Necessary and sufficient conditions for the well e^(−r) + r e^(−2r) to bind

In the continuum in three dimensions, H = −∇² − g v(r) (ħ = 1, mass ½), with v(r) = e^(−r) + r e^(−2r). For angular momenta ℓ = 0, 1, 2, 3, 4, 6 and 10, bound the coupling at which the first bound state appears.

Bounds and their coefficients are rounded outwards (lower bounds down, sufficient couplings up). The table of lower bounds and the errors come from the printed numbers.

With t = ln r and λ = ℓ + ½, a sector binds exactly when some w(t), which stands for √r times the radial function, has ∫(w′² + λ²w²) dt < g∫q w² dt, where q = r²v. Hölder's inequality and the sharp Sobolev inequality on the line then require g^p I(p) ≥ C(2λ)^(2p−1), with I(p) = ∫q^p dt and C = p^p Γ(p)²/((p − 1)^(p−1) Γ(2p)) (Glaser–Martin–Grosse–Thirring). p = 1 is Bargmann's condition.

I(1) = ∫ [r e^(−r) + r²e^(−2r)] dr = 1 + 1/4 = 5/4 = 1.25, so g ≥ 8λ/5
I(5/4) = ∫ r^(3/2) (e^(−r) + r e^(−2r))^(5/4) dr ≈ 1.01250, so g ≥ 2.5529λ^(6/5)
I(3/2) = ∫ r²(e^(−r) + r e^(−2r))^(3/2) dr ≈ 0.839320, so g ≥ 2.8700λ^(4/3)
I(2) = ∫ [r³e^(−2r) + 2r⁴e^(−3r) + r⁵e^(−4r)] dr = 3/8 + 16/81 + 15/512 = 24959/41472 ≈ 0.601828, so g ≥ 2.9768λ^(3/2)
I(3) = ∫ [r⁵e^(−3r) + 3r⁶e^(−4r) + 3r⁷e^(−5r) + r⁸e^(−6r)] dr = 40/243 + 135/1024 + 3024/78125 + 35/8748 ≈ 0.339153, so g ≥ 2.7689λ^(5/3)
I(4) = ∫ [r⁷e^(−4r) + 4r⁸e^(−5r) + 6r⁹e^(−6r) + 4r¹⁰e^(−7r) + r¹¹e^(−8r)] dr ≈ 0.203410, so g ≥ 2.5550λ^(7/4)
I(6) = ∫ [r¹¹e^(−6r) + 6r¹²e^(−7r) + 15r¹³e^(−8r) + 20r¹⁴e^(−9r) + 15r¹⁵e^(−10r) + 6r¹⁶e^(−11r) + r¹⁷e^(−12r)] dr ≈ 0.0799300, so g ≥ 2.2732λ^(11/6)
p → ∞ is Hardy's bound. q peaks at r ≈ 1.81, where dq/dr = −r(r − 2)e^(−r) − r²(2r − 3)e^(−2r) vanishes, and q ≤ 0.69497 gives g ≥ 1.4389λ².

The resulting lower bounds on g are:
ℓ | p = 1 | 5/4 | 3/2 | 2 | 3 | 4 | 6 | ∞
0 | 0.800 | 1.111 | 1.1389 | 1.052 | 0.872 | 0.759 | 0.637 | 0.359
1 | 2.40 | 4.15 | 4.92 | 5.468 | 5.44 | 5.19 | 4.78 | 3.23
2 | 4.00 | 7.66 | 9.73 | 11.7 | 12.750 | 12.699 | 12.19 | 8.99
3 | 5.60 | 11.4 | 15.2 | 19.4 | 22.34 | 22.882 | 22.59 | 17.6
4 | 7.20 | 15.5 | 21.3 | 28.4 | 33.9 | 35.52 | 35.825 | 29.1
6 | 10.4 | 24.1 | 34.8 | 49.3 | 62.6 | 67.6 | 70.30 | 60.7
10 | 16.8 | 42.9 | 65.9 | 101 | 139 | 156 | 169.3 | 158

As v never rises, the s wave also needs √g ∫√v dr ≥ π/2 (Calogero–Cohn), and ∫√v dr ≈ 2.20831 gives g ≥ 0.50. Martin's s-wave condition is g² ∫v dr ∫r²v dr ≥ 1. Here ∫v dr = 1 + 1/4 = 5/4 = 1.25 and ∫r²v dr = 2 + 3/8 = 19/8 = 2.375, so g ≥ 0.58.

Any trial w gives a sufficient coupling, the left side's integral over the right's. Calogero's has a kink at r = R, and the Sobolev optimizers are smooth.
ℓ = 0: √min(r/R, R/r) with R = 1.7 gives 1/0.75601, or 1.33. √sech(ln(r/1.6)) gives (3π/8)/1.02683, or 1.1474.
ℓ = 1: min(r/R, R/r)^(3/2) with R = 1.8 gives 3/0.39403, or 7.62. sech(3 ln(r/1.7)/2) gives 4/0.715342, or 5.592.
ℓ = 2: min(r/R, R/r)^(5/2) with R = 1.8 gives 5/0.25890, or 19.4. sech²(5 ln(r/1.7)/4) gives 8/0.623690, or 12.827.
ℓ = 3: min(r/R, R/r)^(7/2) with R = 1.8 gives 7/0.19095, or 36.7. sech³(7 ln(r/1.7)/6) gives (64/5)/0.557725, or 22.951.
ℓ = 4: min(r/R, R/r)^(9/2) with R = 1.8 gives 9/0.15070, or 59.8. sech⁵(9 ln(r/1.7)/10) gives (1536/77)/0.553936, or 36.012.
ℓ = 6: min(r/R, R/r)^(13/2) with R = 1.8 gives 13/0.10563, or 123.1. sech⁵(13 ln(r/1.8)/10) gives (6656/231)/0.407472, or 70.72.
ℓ = 10: min(r/R, R/r)^(21/2) with R = 1.8 gives 21/0.065872, or 319. sech⁸(21 ln(r/1.8)/16) gives (688128/12155)/0.324143, or 174.66.

A validated node count gives the true thresholds, and relative errors are measured from the middle of its interval. The table has them for the better upper bound and for the best finite p above. Its last columns share out the latter's loss, unless that is negligible, between the two inequalities, in the true state (uncertified).
ℓ | between | upper bound's error | p | its error | Hölder's share | Sobolev's
0 | 1.14558 and 1.14559 | 0.16% | 3/2 | 0.58% | 82% | 18%
1 | 5.5456 and 5.5457 | 0.84% | 2 | 1.4% | 62% | 38%
2 | 12.7977 and 12.7978 | 0.23% | 3 | 0.37% | 64% | 36%
3 | 22.9186 and 22.9187 | 0.14% | 4 | 0.16% | 66% | 34%
4 | 35.9136 and 35.9137 | 0.27% | 6 | 0.25% | 57% | 43%
6 | 70.532 and 70.533 | 0.27% | 6 | 0.33% | 55% | 45%
10 | 174.297 and 174.298 | 0.21% | 6 | 2.9% | 53% | 47%